Spectral gap of a quantum graph with twelve vertices and 17 wires

The wires are AB, AH, EJ, FI of length 1; AE, BC, CH, CI, DE, DF, GH of length 2; AJ, BD, DG, FK, GL, IJ of length 3. The Hamiltonian is −d²/dx², with ψ continuous and outgoing slopes that add up to zero at each vertex, so λ₁ = 0. Bound the gap λ₂. Then enclose the next levels.

Bounds are rounded outwards (lower ones down, upper ones up). Percentages and ratios come from the printed bounds.

Cutting FK or GL disconnects the graph, so rearrangement compares it only with an interval of the same length 36 (Nicaise): λ₂ ≥ π²/1296 ≥ 0.00761.

From above, take ψ linear on each wire, with A = 0, B = 0, C = −1, D = 0, E = −1, F = −4, G = 7, H = 2, I = −3, J = −2, K = −8, L = 12.

wire | ℓ | ∫ψ′² | ∫ψ | ∫ψ²
AB | 1 | 0 | 0 | 0
AE | 2 | 1/2 | −1 | 2/3
AH | 1 | 4 | 1 | 4/3
AJ | 3 | 4/3 | −3 | 4
BC | 2 | 1/2 | −1 | 2/3
BD | 3 | 0 | 0 | 0
CH | 2 | 9/2 | 1 | 2
CI | 2 | 2 | −4 | 26/3
DE | 2 | 1/2 | −1 | 2/3
DF | 2 | 8 | −4 | 32/3
DG | 3 | 49/3 | 21/2 | 49
EJ | 1 | 1 | −3/2 | 7/3
FI | 1 | 1 | −7/2 | 37/3
FK | 3 | 16/3 | −18 | 112
GH | 2 | 25/2 | 9 | 134/3
GL | 3 | 25/3 | 57/2 | 277
IJ | 3 | 1/3 | −15/2 | 19
all | 36 | 397/6 | 11/2 | 545

With its mean removed, λ₂ ≤ (397/6)/(545 − (11/2)²/36) = 9528/78359 ≤ 0.1216.

On all such functions, ∫ψ′² − 0.117∫ψ² has the diagonal (2.560, 1.599, 1.266, 1.277, 1.805, 1.599, 0.8547, 1.805, 1.599, 1.394, 0.2163, 0.2163) and the off-diagonals −1.0195 for ℓ = 1, −0.539 for ℓ = 2 and −0.3918 for ℓ = 3. Of its pivots 2.56, 1.19, 1.02, 1.12, 1.29, 1.27, 0.634, −0.461, 2.25, 1.87, 0.100, 0.0098, one is negative, so these functions' gap exceeds 0.117. The rest of a general ψ vanishes at the vertices, adds its energy without a cross term, and costs at least π²/9. By Cauchy–Schwarz, 1/λ₂ ≤ 1/0.117 + 9/π², so λ₂ ≥ 0.1057. Dividing the wires into equal elements, the same two arguments give:

length | nodes | lower | upper | width/upper | time
1 | 31 | 0.1107 | 0.1121 | 1.2% | 2 ms
1/2 | 67 | 0.11094 | 0.11126 | 0.29% | 4 ms
1/4 | 139 | 0.110985 | 0.111064 | 0.071% | 10 ms
1/8 | 283 | 0.110995 | 0.111016 | 0.019% | 70 ms

On a wire of length ℓ, a solution of energy k² is fixed by its end values, which allows an exact count. The number of levels below k² is Σ⌊kℓ/π⌋ plus the number of negative Gaussian pivots of the vertex matrix with diagonal Σ cot kℓ and off-diagonals −1/sin kℓ.

Here every kℓ is below π, so only the pivots count.

k | pivots, A to L | count
0.33316 | 7.69, 3.59, 3.09, 3.34, 3.89, 3.81, 1.88, −1.41, 6.73, 5.62, 0.288, 4.9×10⁻⁵ | 1
0.33317 | 7.69, 3.59, 3.09, 3.34, 3.89, 3.81, 1.88, −1.41, 6.73, 5.62, 0.288, −3.5×10⁻⁵ | 2

The count alone gives 0.1109955 ≤ λ₂ ≤ 0.1110023, and its lower bound is 15 times the first one.

The same count encloses the next levels, here beside Friedlander's lower bound (nπ/72)² and the levels ((n − 1)π/36)² of an interval, which are no bound in general.

n | Friedlander | interval | lower | upper
3 | 0.0171 | 0.0305 | 0.1613 | 0.1614
4 | 0.0304 | 0.0685 | 0.3278 | 0.3279
5 | 0.0475 | 0.122 | 0.3434 | 0.3435
6 | 0.0685 | 0.190 | 0.4369 | 0.4370
7 | 0.0932 | 0.274 | 0.5579 | 0.5580
8 | 0.121 | 0.373 | 0.8706 | 0.8707
9 | 0.154 | 0.487 | 0.9716 | 0.9717
10 | 0.190 | 0.617 | 1.094 | 1.095
11 | 0.230 | 0.762 | 1.244 | 1.246
12 | 0.274 | 0.921 | 1.489 | 1.490